Quantum bond vibrations in a C₁₄H₁₂ skeleton with two six-membered rings

In a Su–Schrieffer–Heeger model without Coulomb terms, 14 π electrons in all, each of spin ½, move on 14 carbon atoms, bonded along 1–2–3–4–5–6–7–8–3, 4–13–14, 5–12–11–10–9–6. The one-electron matrix h has −t on each of the 15 bonds, and each t is the coordinate of its own untruncated oscillator, with the potential (t − 1)²/κ and the quantum ω. In units of an unstrained bond's hopping, κ = 0.4 and ω = 0.05. Enclose the ground energy E, counted from the free oscillators' zero-point energy.

Bounds are rounded outwards (lower ones down, upper ones up), and both terms of a bond's energy are rounded so as to lower it. The tables' gaps come from the printed numbers.

At t = 1, det(x + h) = (x − 1)(x + 1)(x⁶ − 7x⁴ + 2x³ + 11x² − 3x − 3)(x⁶ − 7x⁴ − 2x³ + 11x² + 3x − 3). The occupied Hückel levels are −2.411, −1.862, −1.491, −1.296, −1.000, −0.790, −0.437, which before rounding give −18.577. A Lewis structure that doubles 1–2, 3–4, 5–12, 6–9, 7–8, 10–11, 13–14, at t = 1.4, gives E ≤ −7·2.4 = −16.8.

At any geometry the electrons' energy is at least −tr|X|, with X = h − μ, and tr|X| ≤ tr(A + XA⁻¹X)/2 for every matrix A > 0. That is quadratic in the t's, so H lies above a set of softened harmonic oscillators. For μ = 0 and a diagonal A, each atom adds −A/2. A bond gains −ct², with c the mean of 1/A on its two atoms, and its ground energy is −c/(1 − κc) + (ω/2)(√(1 − κc) − 1).
A = 1.9, as in McClelland's bound, gives E ≥ −14·0.95 − 15(0.6667 + 0.0028) = −23.3425. Better, take A = 1.4 on the two atoms with one bond, 1.8 on the eight atoms with two bonds and 2.2 on the four atoms with three bonds:
two bonds of type 1–2: c = 40/63, 1 − κc = 47/63, energy −0.8511 − 0.0035
four bonds of type 2–2: c = 5/9, 1 − κc = 7/9, energy −0.7143 − 0.003
six bonds of type 2–3: c = 50/99, 1 − κc = 79/99, energy −0.633 − 0.0027
three bonds of type 3–3: c = 5/11, 1 − κc = 9/11, energy −0.5556 − 0.0024
So E ≥ −(2·1.4 + 8·1.8 + 4·2.2)/2 − 2·0.8546 − 4·0.7173 − 6·0.6357 − 3·0.558 = −23.0666.

From above, relaxing the bonds to t = 1 + κp, with p the bond order, moves the levels to −2.96, −2.31, −1.87, −1.64, −1.29, −1.03, −0.62, at an elastic cost of 2.443. From the unrounded levels, that determinant gives E ≤ −21.006, and mixing in states with one phonon and one electron–hole pair gives E ≤ −21.021 (20 ms). The unrounded levels' HOMO–LUMO gap goes from 0.875 to 1.236. The tables give upper minus lower bound relative to the upper bound's gain over Hückel, here 2.444. The choice A = |X|, with μ at the Fermi level, makes the inequality exact at one geometry. At the relaxed one its diagonal is 1.26, 1.70, 1.91, 1.86, 1.94, 1.97, 1.61, 1.64, 1.62, 1.68, 1.68, 1.63, 1.71, 1.25. The first two rows are worked above, and each later bound is a separate certificate with a full matrix A.
A | E ≥ | gap
a number | −23.3425 | 95%
by number of bonds | −23.0666 | 84%
|X| with every t ≈ 1.25 | −21.132 | 4.5%
|X| at the relaxed geometry | −21.067 | 1.9%
optimized (5 ms) | −21.067 | 1.9%

At the relaxed geometry the comparison potential touches the true one and is convex, so for classical nuclei that geometry is the global minimum (to 10⁻⁶ in energy). The optimized A leaves frequencies of 0.77, 0.79, 0.80, 0.80, 0.81, 0.82, 0.83, 0.84, 0.86, 0.86, 0.88, 0.88, 0.89, 0.89, 0.90 times ω. Against the determinant it loses 0.061, 0.34% of that in the potential's minimum and 99.66% in zero-point energy, while the phonon admixture gains 0.015. Uncertified:
bonds | Hückel p | relaxed t | mean t in the lower bound
1–2 | 0.90 | 1.37 | 1.37
2–3 | 0.43 | 1.15 | 1.15
3–4 | 0.60 | 1.25 | 1.25
3–8, 6–9 | 0.56 | 1.22 | 1.22
4–5 | 0.51 | 1.20 | 1.20
4–13 | 0.44 | 1.16 | 1.16
5–6 | 0.52 | 1.21 | 1.21
5–12 | 0.57 | 1.22 | 1.22
6–7 | 0.54 | 1.21 | 1.21
7–8 | 0.73 | 1.30 | 1.30
9–10, 11–12 | 0.72 | 1.29 | 1.29
10–11 | 0.61 | 1.24 | 1.24
13–14 | 0.89 | 1.37 | 1.36

one change | range of relaxed t | E ≥, relaxed A | E ≥, optimized A | E ≤ | gap
ω = 0.03 | as above | −21.043 | −21.043 | −21.015 | 1.1%
ω = 0.3 | as above | −21.366 | −21.359 | −21.086 | 11%
ω = 0.5 | as above | −21.605 | −21.587 | −21.129 | 18%
ω = 1 | as above | −22.203 | −22.135 | −21.216 | 35%
κ = 0.1 | 1.04 to 1.09 | −19.199 | −19.199 | −19.185 | 2.3%
κ = 0.2 | 1.08 to 1.18 | −19.821 | −19.821 | −19.796 | 2.1%
κ = 0.3 | 1.12 to 1.27 | −20.444 | −20.444 | −20.408 | 2.0%
κ = 1.2 | 1.38 to 2.14 | −26.076 | −26.076 | −25.968 | 1.5%
κ = 1.5 | 1.44 to 2.43 | −27.968 | −27.967 | −27.841 | 1.4%